One electron on the bare nuclei of C₃H₅NOSi (SMILES [SiH3]c1ncco1)

The 11 nuclei of C₃H₅NOSi are fixed by this idealized Z-matrix, in bohr and degrees:
Si1
C2 Si1 3.45
N3 C2 2.5 Si1 124
C4 N3 2.6 C2 104 Si1 180
C5 C4 2.6 N3 110 C2 0
O6 C5 2.55 C4 108 N3 0
H7 Si1 2.8 C2 111 N3 180
H8 Si1 2.8 C2 112 N3 −60
H9 Si1 2.8 C2 112 N3 60
H10 C4 2.05 N3 122 C2 180
H11 C5 2.05 C4 135 N3 180
One nonrelativistic electron in ℝ³ has H = −½Δ − Σ Zᵢ/rᵢ in atomic units. We enclose the deepest levels of this ion, C₃H₅NOSi⁵¹⁺.

Bounds are rounded outwards (lower ones down, upper ones up). Percentages come from the printed numbers.

Near a nucleus Z, the other 10 attract by Φ + U₁ + U₂ + …, where the multipole Uₗ has the angular mean square (Mₗrˡ)²/(2l+1), so M₁ is the field. Its 1s level should be near e = −Z²/2 − Φ. Distances are shown rounded, but all sums use them unrounded.
Si1: Φ = 6/3.45 + 7/5.27 + 6/7.39 + 6/7.43 + 8/5.34 + 3×1/2.8 + 1/9.24 + 1/9.20 ≈ 7.473, so e ≈ −105.473. The fields, 0.50 from C2, 0.28 from O6, 0.25 from N3, 0.13 from H7 and 6 more, combine to M₁ = 1.09; M₂ = 0.213 and M₃ = 0.084.
O6: Φ = 14/5.34 + 6/2.62 + 7/4.28 + 6/4.17 + 6/2.55 + 1/5.88 + 2×1/7.23 + 1/6.16 + 1/3.93 ≈ 11.203, so e ≈ −43.203. The fields, 0.92 from C5, 0.87 from C2, 0.49 from Si1, 0.38 from N3 and 6 more, combine to M₁ = 1.92; M₂ = 0.511 and M₃ = 0.221.

Cutting space into disjoint balls and their exterior, with Neumann conditions, lowers every level. For a nucleus alone in a ball of radius d, the slopes of hydrogen's regular s and p solutions at Zd give floors, in units of Z²: Si (d = 1) has its first two levels above −0.501×196 and −0.127×196; O (d = 0.7) has its first two levels above −0.503×64 and −0.181×64; N (d = 0.7) has no level under −0.508×49; C (d = 0.7) has no level under −0.522×36; H (d = 0.6) has no level under −2.557. In N3's ball the others attract by at most Σ Z/(distance − 0.7) ≈ 14/4.57 + 6/1.8 + 6/1.9 + 6/3.56 + 8/3.58 + 1/6.80 + 2×1/5.66 + 1/3.38 + 1/5.59, which rounds up to 14.5. The exterior's potential is harmonic, so it is lowest on some ball's surface. For each ball, here are that attraction, the floors under its first two levels, and the floor under the potential on its surface.
ball | others | first | second | surface
Si1 | 9.8 | −108.0 | −34.7 | −23.8
C2 | 17.8 | −36.6 | – | −26.4
N3 | 14.5 | −39.4 | – | −24.5
C4 | 14.5 | −33.3 | – | −23.1
C5 | 14.7 | −33.5 | – | −23.3
O6 | 14.1 | −46.3 | −25.7 | −25.6
H11 (the worst H) | 12.7 | −15.3 | – | −14.4
So at most 2 levels lie under ρ = −39.4, set by N3's first level, and the ground energy is at least −108, against −1352 for the united atom. The balls tried give no ρ a full hartree above the 1s levels of C and N, so those aren't enclosed.

With that count, Temple's lower bound lies about σ²/(−39.4 − e) under the energy of a trial function with variance σ². A plain 1s has σ² ≈ M₁²/Z² + 9M₂²/2Z⁴ + 45M₃²/Z⁶. The factor 1 + Σ Uₗ(1/(lZ²) + r/((l+1)Z)), over l ≤ L, cancels those multipoles and gains about 9M₁²/4Z⁴ + 15M₂²/2Z⁶ + 525M₃²/8Z⁸.
Si1: σ² ≈ 1.09²/196 + 0.213²/8537 + 0.084²/167323 ≈ 0.0061, and with every remainder bounded it is at most 0.0061, costing 0.0061/66.1 = 9.2×10⁻⁵. Polarizing gains 7.0×10⁻⁵ + 4.5×10⁻⁸ + 3.1×10⁻¹⁰, and leaves σ² ≤ 6.0×10⁻⁶, 8.1×10⁻⁸, 3.5×10⁻⁸ for L = 1, 2, 3.
O6: σ² ≈ 1.92²/64 + 0.511²/910 + 0.221²/5825 ≈ 0.058, and with every remainder bounded it is at most 0.058, costing 0.058/3.80 = 0.015. Polarizing gains 0.0020 + 7.5×10⁻⁶ + 1.9×10⁻⁷, and leaves σ² ≤ 0.00037, 4.2×10⁻⁵, 3.1×10⁻⁵ for L = 1, 2, 3.

Lehmann's method treats the 2 functions together: if (H−λ)(H−ρ) is negative on the span of m of them, m levels lie between λ and ρ. Terms between sites are bounded by Cauchy–Schwarz. This and Ritz's upper bounds take 0.2 s of interval arithmetic. The table has each level's enclosure without polarization, its widths before rounding as L grows, and the best enclosure.
level | near | L=0 | widths at L=1, 2, 3 | best | width/Φ
1 | Si1 | [−105.472910, −105.472817] | 9×10⁻⁸, 1×10⁻⁹, 5×10⁻¹⁰ | [−105.472887144, −105.472887142] | 3×10⁻⁸%
2 | O6 | [−43.219, −43.203] | 9×10⁻⁵, 1×10⁻⁵, 7×10⁻⁶ | [−43.205365, −43.205357] | 7×10⁻⁵%

To more digits O6's e is in [−43.2033226, −43.2033225], so level 2 lies between 0.00203 and 0.00205 below it. The balls' −108 was 2.4% too low.